18 + 2 unequal charges on the sphere S⁴ with the Coulomb repulsion 1/r

20 classical particles lie on the unit sphere in ℝ⁵: 18 of kind A with charge q = 1 and 2 of kind B with charge q = 2. A pair at chord distance r has the energy qq′ times 1/r. Enclose the lowest total energy E₀.

Bounds are rounded outwards (lower ones down, upper ones up). Unless stated otherwise, gaps come from the printed bounds, and shares of the gap are rounded so that they add up.

With t = x·y = 1 − r²/2, two unit charges have f(t) = 1/(2 − 2t)^(1/2). The zonal polynomials of S⁴ are P₁ = t, P₂ = (5t² − 1)/4, P₃ = (7t³ − 3t)/4, P₄ = (21t⁴ − 14t² + 1)/8, … By the addition theorem, Σ_ij z_i z_j P_k(t_ij) ≥ 0 for any weights z.

First take z = q. Then any h = Σ c_k P_k ≤ f with c₁, c₂, … ≥ 0 gives E₀ ≥ [484c₀ − 26h(1)]/2, as Σq = 22 and Σq² = 26. That is the Delsarte–Yudin problem for M = 242/13 ≈ 18.615 equal particles. If their low multipoles vanished, a particle's partners would have Σ t^j = M⟨t^j⟩ − 1, with the uniform average ⟨t^j⟩, that is −1, 2.7231, −1, 0.5956, … The best h of degree m touches f at the nodes t of their Gauss or Radau rule, with weights w, and proves 13 Σ w f. The table uses the unrounded t and w.
m | t (w) | f(t) | lower bound
1 | −0.057 (17.62) | 0.6879 | 157.51
2 | −1 (2.56), 0.104 (15.05) | 0.5000, 0.7469 | 162.81
3 | −0.561 (6.58), 0.244 (11.04) | 0.5660, 0.8130 | 165.059

A single h touches f at the same t for all pairs, whatever their charges. Instead give pairs of the kinds a and b their own h_ab = c_ab + Σ G_k[a, b] P_k ≤ f. If the matrices G_k are positive semidefinite, each multipole term T_k = ½ Σ_ij q_i q_j G_k[a_i, a_j] P_k(t_ij) is nonnegative, and E is a constant plus Σ_pairs qq′(f − h_ab) + Σ T_k. A certificate of degree 3, checked in interval arithmetic, is
h_AA = 0.76608 + 0.4429 P₁ + 0.2531 P₂ + 0.1069 P₃
h_AB = 0.75946 + 0.4132 P₁ + 0.2121 P₂ + 0.0698 P₃
h_BB = 0.75109 + 0.3855 P₁ + 0.1778 P₂ + 0.0456 P₃
The G_k pass an exact positivity test, with determinants 3.7×10⁻⁶, 1.5×10⁻⁵, 2.6×10⁻⁶. The constant is qq′c_ab for each pair, less ½q² Σ_k G_k[a, a] for each particle:
E₀ ≥ 153 × 0.76608 + 72 × 0.75946 + 4 × 0.75109 − 9 × 0.8029 − 4 × 0.6089 = 165.23402.

Semidefinite programs give the best certificates. The middle columns are the dual optimum's nearest shell with at least 0.05 partners, as t (partners), and are uncertified.
degree | A around A | A around B | B around B | lower bound | seconds
1 | −0.039 (17) | −0.089 (18) | −0.141 (1) | 157.55 | 0.07
2 | 0.133 (14.46) | 0.048 (15.47) | −0.045 (1) | 162.89 | 0.1
3 | 0.298 (9.9) | 0.132 (14.13) | −0.753 (1) | 165.240 | 0.1
4 | 0.294 (10.08) | 0.163 (11.94) | −0.004 (1) | 165.288 | 0.2
7 | 0.295 (10.04) | 0.162 (11.97) | −0.005 (1) | 165.291 | 0.3
14 | 0.295 (10.04) | 0.162 (11.97) | −0.005 (1) | 165.291 | 0.5

The best of 800 numerical descents has its nearest pairs in these ranges (up to four in a row).
pairs | t (partners) | energy of all such pairs
A around A | 0.38 to 0.13 (9.78), 0.04 (0.22), −0.21 to −0.25 (0.89), −0.37 to −0.47 (2.22) | 112.207
A around B | 0.25 to 0.15 (9), −0.04 (2), −0.18 (2), −0.64 to −0.68 (5) | 50.383
B around B | 0.01 (1) | 2.844
So 165.291 ≤ E₀ ≤ 165.434. Relative to the correlation energy (the 17.77 saved over random positions), the gap is 2.1% with a single h of degree 3, and with matrices 44% at degree 1, 14% at 2, 1.1% at 3, 0.82% at 4, 0.80% at 7 and 0.80% at 14.

From unrounded values, the last gap comes from f − h on AA pairs (29%), f − h on AB pairs (27%), T₄ (25%), T₃ (11%) and other terms, each no larger (8% in all). In the degree-14 certificate, the top eigenvectors of G₁, G₂, …, times the charges, weight a B 1.84, 1.55, 1.11, −0.01 times as much as an A, against the charge ratio 2.